Inner projections for two particles in a three-dimensional trap, with dipolar repulsion

Two particles in ℝ³ have H = ½(p₁² + p₂² + r₁² + r₂²) + V in oscillator units, with V = 80/r³ at distance r. E is the lowest level with relative angular momentum 2 (as for bosons) and an unexcited centre of mass.

Bounds are rounded outwards (lower ones down, upper ones up). Gaps come from the printed numbers.

Write the state as f(r) times the free r² exp(−r²/4). On f, H = 5 + K + V, and means ⟨…⟩ have the weight r⁶ exp(−r²/2). Here Krᵏ = k rᵏ − k(k + 5) rᵏ⁻², so Kr = −6/r + r and Kr² = −14 + 2r². Its levels are 0, 2, 4, 6, … ⟨Krᵏ⟩ = 0 and ⟨r⟩ = μ = (16/5)√(2/π) ≈ 2.553231 give ⟨r⁻¹⟩ = (1/6)μ, ⟨r²⟩ = 7, ⟨r³⟩ = 8μ, ⟨r⁴⟩ = 63, ⟨r⁵⟩ = 80μ, ⟨r⁶⟩ = 693 and ⟨r⁷⟩ = 960μ.

Schwarz's inequality gives V ≥ |g⟩⟨g|/⟨g²/V⟩ for any g. Choosing g = (K − ε)f makes this weaker repulsion solvable: it lifts as many of K's levels above ε as the quadratic form G = ⟨fg⟩ + ⟨g²/V⟩ has negative directions. Try f = 1, with Kf = 0 and 1/V = r³/80:
⟨r³f²⟩ = ⟨r³⟩ = 8μ.
So G ≈ 0.25532ε² − ε, negative from 0 to 3.917. K's next level is 2, so this proves only E − 5 ≥ 2.

At ε = 3.009, two levels must be lifted:
f = 1 + 0.16727r − 0.13681r²
g ≈ −1.00362/r − 1.09366 − 0.336045r + 0.138041r² (used unrounded)
⟨fg⟩ ≈ −0.8220
⟨g²/V⟩ ≈ 0.3600;
f = 1 − 1.4246r + 0.4756r²
g = 8.5476/r − 9.6674 + 2.8620214r − 0.4798804r²
⟨fg⟩ ≈ −2.05255
⟨g²/V⟩ ≈ 2.05215.
G ≈ [[−0.4620, 2.22×10⁻⁵], [2.22×10⁻⁵, −0.00040]] is negative definite, so E − 5 ≥ 3.009. Bazley's projection on 1, 2, 4, 8 and 16 of K's eigenfunctions gives 2.000, 2.962, 3.03709, 3.0375196 and 3.03752804.

Building f from the first n of 1, r, r², …, with Rayleigh–Ritz in the same, encloses E − 5. Gaps are relative to V's shift of this level, about 3.04.
n | lower | upper | gap | time
2 | 2.80 | 3.82 | 34% | 7 ms
3 | 3.009 | 3.094 | 2.8% | 9 ms
4 | 3.037479 | 3.037565 | 0.0028% | 10 ms
6 | 3.037522 | 3.037542 | 0.00066% | 20 ms
8 | 3.03752798 | 3.03752864 | 2.2×10⁻⁵% | 30 ms
12 | 3.0375284557 | 3.0375284634 | 2.5×10⁻⁷% | 60 ms
So 8.0375284557 ≤ E ≤ 8.0375284634.